Choosing moments to bound the energy of acepentalene in the extended Hubbard model

The molecule is C₁₀H₆, with the SMILES C1=CC2=C3C1=CC=C3C=C2. Its 10 carbons, numbered in that order, have one π orbital each, and the 12 bonds are 1–2–…–10, 1–5, 3–10 and 4–8. The Hamiltonian is H = −t Σ hᵢⱼ + U Σ nᵢ↑nᵢ↓ + V Σ (nᵢ − 1)(nⱼ − 1), where hᵢⱼ = Σσ (c†ᵢσ cⱼσ + h.c.) hops along a bond. Here t = 1, U = 3 and V = 0.5 on the bonds, so energies are in units of t.

E₀ is the lowest energy of this finite lattice model with 10 π electrons. Which of 12 families of constraints raise a lower bound on it most cheaply?

Bounds are rounded outwards (lower ones down, upper ones up), and in the table of candidates, shares between 1.5% and 2% are rounded down. Unless stated otherwise, gaps and percentages come from the printed numbers.

The Hückel levels are −2.5141, −1.5321 (twice), −0.5720, −0.3473 (twice), 1, 1.8794 (twice) and 2.0861, so 10 free electrons leave an open shell, with two in the two orbitals at −0.3473, at a total of −13.00. With the interaction, the best determinant found, which breaks spin symmetry with |n↑ − n↓| up to 0.60, gives E₀ ≤ −7.010, and a Lanczos vector of spin 0 over 63,504 determinants gives E₀ ≤ −7.880. Their difference, 0.870, serves as the correlation energy.

A ground state makes the matrix ⟨A†B⟩ positive semidefinite for A, B in any list of operators, and has ⟨A†(Σnᵢ − 10)⟩ = 0, so the least ⟨H⟩ under these conditions is a lower bound. The first list has 1, cᵢσ, nᵢ, nᵢ↑nᵢ↓, cᵢ↑cᵢ↓, the spins Sᵢ and their adjoints. Averaging over spin rotations and the six permutations of the atoms that preserve H leaves 72 unknown moments, and the bound is −12.886. No state has the optimal moments found. They make atom 4 empty, single and double with probabilities p₀ = 0.000, p₁ = 1.000 and p₂ = 0.000, for which Cauchy–Schwarz limits √(⟨h₃₄⟩² + ⟨h₄₅⟩² + ⟨h₄₈⟩²) to √(8p₁)(√p₀ + √p₂) = 0.00, yet they have √(0.991² + 0.991² + 0.991²) = 1.72.

At atom 3 the equations of motion are
  [c₃↑, H] = −c₂↑ − c₄↑ − c₁₀↑ + 3n₃↓c₃↑ + φc₃↑,
  [n₃↓c₃↑, H] = 3n₃↓c₃↑ + φn₃↓c₃↑ − (n₃↓c₂↑ − S⁻₃c₂↓ + c†₂↓c₃↑c₃↓) − (n₃↓c₄↑ − S⁻₃c₄↓ + c†₄↓c₃↑c₃↓) − (n₃↓c₁₀↑ − S⁻₃c₁₀↓ + c†₁₀↓c₃↑c₃↓),
where φ = 0.5(n₂ − 1) + 0.5(n₄ − 1) + 0.5(n₁₀ − 1) is the potential of the other atoms.
They suggest some of these 12 candidates, each taken together with adjoints, spin-rotated images and i ↔ j:
- Hubbard operators: nᵢ↓cᵢ↑ on the 10 atoms
- spin-flip hops: c†ᵢ↑cⱼ↓ on the 12 bonds
- triplet pairs: cᵢ↑cⱼ↑ on the 12 bonds
- spin-dressed electrons: Sᶻᵢcⱼ↑ + S⁻ᵢcⱼ↓ on the 12 bonds
- charge-dressed electrons: nᵢcⱼ↑ on the 12 bonds
- pair-dressed holes: c†ⱼ↓cᵢ↑cᵢ↓ on the 12 bonds
- electron triples: cᵢ↑cᵢ↓cⱼ↑ on the 12 bonds
- spin-dressed Hubbard operators: Sᶻᵢ(nⱼ↓ − ½)cⱼ↑ + S⁻ᵢ(nⱼ↑ − ½)cⱼ↓ on the 12 bonds
- distant charge dressings: nᵢcₖ↑ on the 18 pairs i, k two bonds apart
- distant pairs: cᵢσ cₖσ′ on the 18 pairs i, k two bonds apart
- three-site operators: the spin-½ parts of c†cc, one factor per atom, on the 18 connected triples
- two-site density matrices: ρ ⪰ 0 on the 12 bonds

Each round tries every candidate left. The table gives the share of the remaining gap that it closes, and in brackets the moments that it adds. Of those that close at least 2% and a third of the round's largest share, the best per added moment is kept. A row ends when its family is kept. We stop after six rounds. Figures for sets whose bounds aren't printed use unrounded values.

candidate | round 1 | round 2 | round 3 | round 4 | round 5 | round 6
Hubbard operators | 63% (26) | 52% (18)
spin-flip hops | 0% (49) | 8% (44) | 0% (44) | 0% (44) | 1.8% (34) | 4% (34)
triplet pairs | 0% (13) | 0% (13) | 0% (13) | 0% (13) | 0% (9) | 0% (9)
spin-dressed electrons | 0% (87) | 21% (79) | 31% (111) | 37% (177)
charge-dressed electrons | 44% (87) | 27% (79) | 39% (111)
pair-dressed holes | 31% (82) | 11% (77) | 3% (109) | 15% (177) | 9% (241) | 3% (335)
electron triples | 0% (65) | 4% (59) | 0% (59) | 4% (51) | 0% (51) | 0.1% (51)
spin-dressed Hubbard operators | 0% (99) | 4% (91) | 19% (111) | 10% (193) | 9% (233) | 6% (315)
distant charge dressings | 3% (160) | 3% (160) | 31% (194) | 19% (245) | 22% (339)
distant pairs | 1% (92) | 7% (92) | 0% (86) | 0% (86) | 3% (86) | 6% (75)
three-site operators | 0% (831) | 3% (831) | 9% (967) | 18% (1252) | 39% (1438) | 29% (1742)
two-site density matrices | 23% (8)

round | added | moments | largest block | seconds for the kept set | E₀ ≥ | gap/correlation energy
1 | two-site density matrices | 80 | 12 | 0.2 | −11.748 | 445%
2 | Hubbard operators | 98 | 12 | 0.1 | −9.720 | 211%
3 | charge-dressed electrons | 209 | 25 | 0.2 | −9.011 | 130%
4 | spin-dressed electrons | 386 | 38 | 1 | −8.594 | 82%
5 | distant charge dressings | 725 | 55 | 3.4 | −8.437 | 64%
6 | three-site operators | 2467 | 109 | 61 | −8.276 | 46%

The spin-dressed electrons work together with the two-site density matrices: they raise the bound by under 0.001 in round 1, but by 0.804 in round 2. Once the Hubbard operators are in, the gain from pair-dressed holes falls from 0.442 to 0.048. Leaving one family out of the final set multiplies its gap by 1.00 (two-site density matrices), 1.63 (Hubbard operators), 1.45 (charge-dressed electrons), 1.82 (spin-dressed electrons), 1.11 (distant charge dressings) and 1.41 (three-site operators).

Here are some uncertified moments of the optima found, beside the symmetry-averaged trial state's. Some spin correlations are left out.

moment | round 1 | round 2 | round 6 | trial state
⟨n₁⟩ | 0.998 | 0.996 | 0.996 | 1.001
⟨n₃⟩ | 0.999 | 0.999 | 0.996 | 0.986
⟨n₄⟩ | 1.015 | 1.031 | 1.033 | 1.038
⟨n₁↑n₁↓⟩ | 0.053 | 0.120 | 0.126 | 0.139
⟨n₃↑n₃↓⟩ | 0.053 | 0.142 | 0.148 | 0.149
⟨n₄↑n₄↓⟩ | 0.061 | 0.144 | 0.164 | 0.178
⟨h₁₂⟩ | 1.194 | 1.214 | 1.158 | 1.219
⟨h₁₅⟩ | 1.074 | 0.998 | 0.931 | 0.896
⟨h₃₄⟩ | 0.939 | 0.910 | 0.893 | 0.861
⟨S₁·S₂⟩ | – | – | −0.335 | −0.337
⟨S₁·S₅⟩ | – | – | −0.232 | −0.191
⟨S₃·S₄⟩ | – | – | −0.200 | −0.157

The mean occupations per one-electron orbital, each rounded on its own, are:

level | round 1 | round 2 | round 6 | trial state
−2.5141 | 1.999 | 1.978 | 1.950 | 1.935
−1.5321 | 1.996 | 1.940 | 1.908 | 1.883
−0.5720 | 1.558 | 1.510 | 1.503 | 1.519
−0.3473 | 1.218 | 1.220 | 1.155 | 1.169
1.0000 | 0.000 | 0.105 | 0.156 | 0.175
1.8794 | 0.007 | 0.033 | 0.094 | 0.091
2.0861 | 0.002 | 0.020 | 0.079 | 0.087

With the multipliers checked in interval arithmetic, the families kept give −8.276 ≤ E₀ ≤ −7.880. For other values of V, here is the bracket with the first list and Hubbard operators, and the share of it that one more family closes.

V | 0 | 0.375 | 0.75 | 1.5 | 3
E₀ ≤ | −7.286 | −7.722 | −8.220 | −9.517 | −15.913
E₀ ≥ | −8.590 | −9.427 | −10.378 | −12.770 | −22.377
spin-flip hops | 0% | 0% | 0% | 0% | 0%
triplet pairs | 0% | 0% | 0% | 0% | 0%
spin-dressed electrons | 53% | 34% | 20% | 2% | 2%
charge-dressed electrons | 11% | 34% | 47% | 54% | 46%
pair-dressed holes | 4% | 3% | 1% | 0.2% | 1%
electron triples | 0% | 0.4% | 0.4% | 1% | 0%
spin-dressed Hubbard operators | 15% | 7% | 3% | 0.1% | 2%
distant charge dressings | 6% | 27% | 40% | 48% | 48%
distant pairs | 0% | 0% | 0% | 0% | 0%
three-site operators | 9% | 5% | 3% | 0.5% | 2%
two-site density matrices | 0% | 0.5% | 1% | 1% | 0%